Bosons with frustrated hopping on the star lattice at filling 1

Each site of the infinite star lattice (the 3.12.12 tiling, whose triangles are joined by link bonds) holds any number of bosons, n = b†b. A site has 2 triangle bonds and 1 link bond.
H = Σ_triangle K_ij + ¼ Σ_link K_ij + Σ u_i, with K_ij = b_i†b_j + h.c. and u = (5/2)n(n − 1).
Bound e, the lowest energy per site at mean density ⟨n⟩ = 1.

Bounds and percentage ranges are rounded outwards (lower ends down, upper ends up). Gaps and other percentages come from the printed numbers.

Anderson's bound writes H as a sum of overlapping cluster Hamiltonians h, each at least its lowest level. Single bonds need no chemical potential here. Each h conserves N = Σ n, so small N can be diagonalized (levels at or near the minimum are rounded down, to certified floors). For the tail of large N, h is bounded by a sum of one-site floors, since ±K_ij ≤ n_i + n_j.
A triangle bond has h = K₁₂ + (4/9)(u₁ + u₂). On |0, 2⟩, |1, 1⟩, |2, 0⟩ it is [20/9, √2, 0; √2, 0, √2; 0, √2, 20/9]. For N = 0…2 the lowest levels are 0, −1, −1.1769. For whole n the floor is (10/9)n² − (19/9)n ≥ n − 2 on each end, so h ≥ N − 4, which is at least −1 from N = 3 on.
A link bond has 1/4 times the h of a triangle bond.
So e ≥ −1.1769 + 1/2 × (−0.2943) ≥ −1.325.

Trial states bound e from above. The best Gutzwiller product of one-site states that was found has probabilities P(0), P(1), … ≈ 0.090, 0.821, 0.088, 0.001, <0.001, … with |⟨b⟩| = 0.67; its phases are optimized over a 6-site cell. From its unrounded amplitudes, on-site energy 0.4582 and hopping −0.5617 give e ≤ −0.103. Products of clusters of 2 sites, holding 1/3 of the triangle bonds and 1/3 of the link bonds, give −0.248. Those of 3 sites, holding all the triangle bonds, give −0.445.

In the table, a cluster's bonds first have equal weights within a class, each with its share of its ends. Then each u, n and bond gets its own weight. The chemical potential is optimized for every entry. Sectors up to the listed N (lower for a row's smaller clusters) are certified one by one. A star is all the bonds at one site. A double star is a bond and every bond that touches it. A star's rim is the bonds among its tips. 'With all neighbours' adds every adjacent site, and all bonds among them. An asterisk means that the tail's floor is reached, so a higher N could do better. Gaps from the reweighted bounds to −0.445 are relative to T = 0.676, the size of the hopping energy in the cluster product.
clusters | sites | N ≤ | states in the largest sector | e ≥ (equal) | e ≥ (reweighted) | gap | seconds
bonds | 2, 2 | 24 | 25 | −1.324 | −1.324 | 130% | 0.4
pairs of adjacent bonds of one class + link bonds | 3, 2 | 6 | 28 | −1.152 | −1.136 | 102% | 0.2
triangles + link bonds | 3, 2 | 6 | 28 | −0.621 | −0.600 | 23% | 0.1
stars | 4 | 16 | 969 | −1.052 | −1.028* | 86% | 5
stars with their rims | 4 | 16 | 969 | −0.526 | −0.504* | 8.7% | 7
double stars | 5, 6 | 11 | 4368 | −1.003* | −0.511* | 9.8% | 51
triangles with all neighbours | 6 | 11 | 4368 | −1.501* | −0.508* | 9.3% | 48
bonds with all neighbours | 5, 6 | 11 | 4368 | −0.545* | −0.493* | 7.1% | 53

For the bonds with all neighbours, leaving the weights of n, of u or of the bonds unoptimized gives −0.511, −0.510 or −0.511. With all weights free, also making equivalent sites agree on every P(n) up to n = 4 gives −0.491. Thus −0.491 ≤ e ≤ −0.445, and the Gutzwiller bound is too high by 50% to 58% of T.

With the hopping scaled by s, using reweighted stars with their rims:
s | e ≥ | Gutzwiller e ≤ | its largest |⟨b⟩|
1/4 | −0.046 | 0.000 | 0
1/2 | −0.159 (limited by the tail) | 0.000 | 0
3/4 | −0.316 (limited by the tail) | −0.005 | 0.37
5/4 | −0.713 (limited by the tail) | −0.270 | 0.78
3/2 | −0.939 (limited by the tail) | −0.474 | 0.83
2 | −1.427 (limited by the tail) | −0.944 | 0.89
As e is concave in s, the true hopping energy at s = 1 is at least (−1.427 + 0.445)/1 = −0.982 and at most (−0.445 + 0.159)/0.5 = −0.572.